Density-matrix conditions for quinoxaline in the extended Hubbard model

The molecule is C₈H₆N₂, with the SMILES c1ccc2nccnc2c1. Its 10 heavy atoms, numbered in that order, have one π orbital each, and the 11 bonds are 1–2–…–10, 1–10 and 4–9. The Hamiltonian is H = −t Σ hᵢⱼ + Σ εᵢnᵢ + U Σ nᵢ↑nᵢ↓ + V Σ (nᵢ − 1)(nⱼ − 1), where hᵢⱼ = Σσ (c†ᵢσ cⱼσ + h.c.) hops along a bond. Here t = 1, U = 6 and V = 1.5 on the bonds, so energies are in units of t. The site energy εᵢ is −0.5 on nitrogens 5 and 8, and 0 elsewhere.

We bound E₀, the lowest energy of this finite lattice model with 10 π electrons and any spin, by minimizing ⟨H⟩ under conditions that every two-electron density matrix obeys. The dual solutions are verified in interval arithmetic.

Bounds are rounded outwards (lower ones down, upper ones up, after a tiny safety margin that can shift even round values). Gaps, gains and their percentages come from the printed numbers.

The Hückel levels are −2.414, −1.686, −1.515, −1, −0.764, 0.414, 1, 1.186, 1.550 and 2.229, so 10 free electrons close a shell below a gap of 1.178. The best determinant found, which breaks spin symmetry with |n↑ − n↓| up to 0.82, gives E₀ ≤ −5.558 and a Lanczos vector of spin 0 over 63,504 determinants gives E₀ ≤ −6.730, a correlation energy of 1.172.

Averaged over spin rotations and the symmetry (1↔2, 3↔10, 4↔9, 5↔8, 6↔7), the one- and two-electron density matrices have 1355 distinct entries, which fix ⟨H⟩ and are tied by ⟨Σnᵢ⟩ = 10 and ⟨c†c(Σnᵢ − 10)⟩ = 0. Condition D asks for ⟨A†A⟩ ≥ 0 for every combination A of products cc, which gives blocks of 55 singlet and 45 triplet pairs. Alone, it lets all 45 electron pairs take the ground state of two electrons with the one-body terms divided by 9, after the products of charges are expanded. That energy is at least −1.2019 for a singlet and −1.1786 for a triplet, so E₀ ≥ 16.5 + 45×(−1.2019) = −37.5855. This puts 6.65 electrons in one orbital.

Q does the same for c†c†, and G for c†c less a constant, with 100 charge and 100 spin operators. T1 and T2 ask for ⟨A†A + AA†⟩ ≥ 0 with A made of ccc or of c†cc, in which three-electron terms cancel. Here their terms lie on at most two atoms or on one of the 14 connected triples. Symmetry splits the blocks further.

conditions | largest block | seconds | E₀ ≥ | gap/correlation energy
DQ | 30 | 2.2 | −17.501 | 919%
DG | 50 | 8.6 | −7.384 | 56%
DQG | 50 | 10 | −7.317 | 50%
DQG + T1 | 59 | 13 | −7.189 | 39%
DQG + T2 terms within a bond | 50 | 9.0 | −7.312 | 50%
DQG + T2 terms on any two atoms | 140 | 13 | −7.111 | 33%
DQG + T1 + T2 | 182 | 25 | −6.980 | 21%

The optima found violate the missing conditions by these lowest eigenvalues, for A with a unit vector of coefficients over distinct products of spin orbitals.

optimum | Q (singlet, triplet) | G (charge, spin) | T1 (spin ½, 3/2) | T2 (spin ½, 3/2)
D | −3.1, −3.1 | −13, −27 | −2.8, −1.8 | −13, −12
DQ | imposed | −1.1, −1.4 | −0.50, −0.33 | −1.3, −1.4
DG | −0.052, −0.023 | imposed | −0.033, −0.0091 | −0.045, −0.036
DQG | imposed | imposed | −0.021, −0.0080 | −0.034, −0.039
DQG + T1 | imposed | imposed | imposed | −0.027, −0.040

A most violated T2 operator at the DQG optimum has 0%, 80% and 20% of its weight on one, two and three atoms. Of the 0.337 that T1 and T2 gain together, T1 alone brings 38% and T2 within bonds 1%. Taking one block out of DQG lowers its unrounded bound by 10.183 for G's charge block, 0.438 for G's spin block, 0.055 for Q's singlets, 0.054 for D's singlets, 0.002 for D's triplets and 0.002 for Q's triplets. Some of the uncertified optimal moments compare with the symmetry-averaged trial state's as follows.

moment | DQ | DQG | all five | trial state
⟨n₁⟩ | 1.000 | 0.996 | 0.998 | 0.998
⟨n₃⟩ | 1.000 | 0.998 | 0.999 | 1.000
⟨n₄⟩ | 1.000 | 0.986 | 0.986 | 0.988
⟨n₅⟩ | 1.000 | 1.037 | 1.037 | 1.032
⟨n₆⟩ | 1.000 | 0.983 | 0.980 | 0.982
⟨n₁↑n₁↓⟩ | 0.000 | 0.086 | 0.091 | 0.091
⟨n₃↑n₃↓⟩ | 0.000 | 0.084 | 0.091 | 0.090
⟨n₄↑n₄↓⟩ | 0.000 | 0.097 | 0.107 | 0.108
⟨n₅↑n₅↓⟩ | 0.000 | 0.105 | 0.111 | 0.107
⟨n₆↑n₆↓⟩ | 0.000 | 0.080 | 0.083 | 0.084
⟨h₁₂⟩ | 0.000 | 0.916 | 0.895 | 0.862
⟨h₁,₁₀⟩ | 0.000 | 1.031 | 1.040 | 1.062
⟨h₃₄⟩ | 0.000 | 0.863 | 0.854 | 0.804
⟨h₄₅⟩ | 0.000 | 0.866 | 0.858 | 0.810
⟨h₄₉⟩ | 0.000 | 0.817 | 0.845 | 0.866
⟨S₁·S₂⟩ | 0.000 | −0.337 | −0.309 | −0.292
⟨S₁·S₁₀⟩ | 0.000 | −0.401 | −0.393 | −0.415
⟨S₃·S₄⟩ | 0.000 | −0.296 | −0.272 | −0.249
⟨S₄·S₅⟩ | 0.000 | −0.295 | −0.272 | −0.249
natural occupation 4 | 1.000 | 1.661 | 1.627 | 1.633
natural occupation 5 | 1.000 | 1.548 | 1.515 | 1.543
natural occupation 6 | 1.000 | 0.455 | 0.489 | 0.458
natural occupation 7 | 1.000 | 0.335 | 0.365 | 0.365

As the electron number N varies, the first three rungs give these lower bounds.

N | best determinant | trial spin | E₀ ≤ | DQ | DG | DQG | last gap/correlation energy
8 | −7.154 | 0 | −8.639 | −14.996 | −9.906 | −9.839 | 81%
9 | −6.396 | 1/2 | −8.002 | −16.349 | −9.251 | −9.178 | 73%
10 | −5.558 | 0 | −6.730 | −17.501 | −7.384 | −7.317 | 50%
11 | −0.696 | 1/2 | −2.261 | −10.556 | −3.977 | −3.399 | 73%
12 | 4.295 | 0 | 2.779 | −3.387 | 0.618 | 1.719 | 70%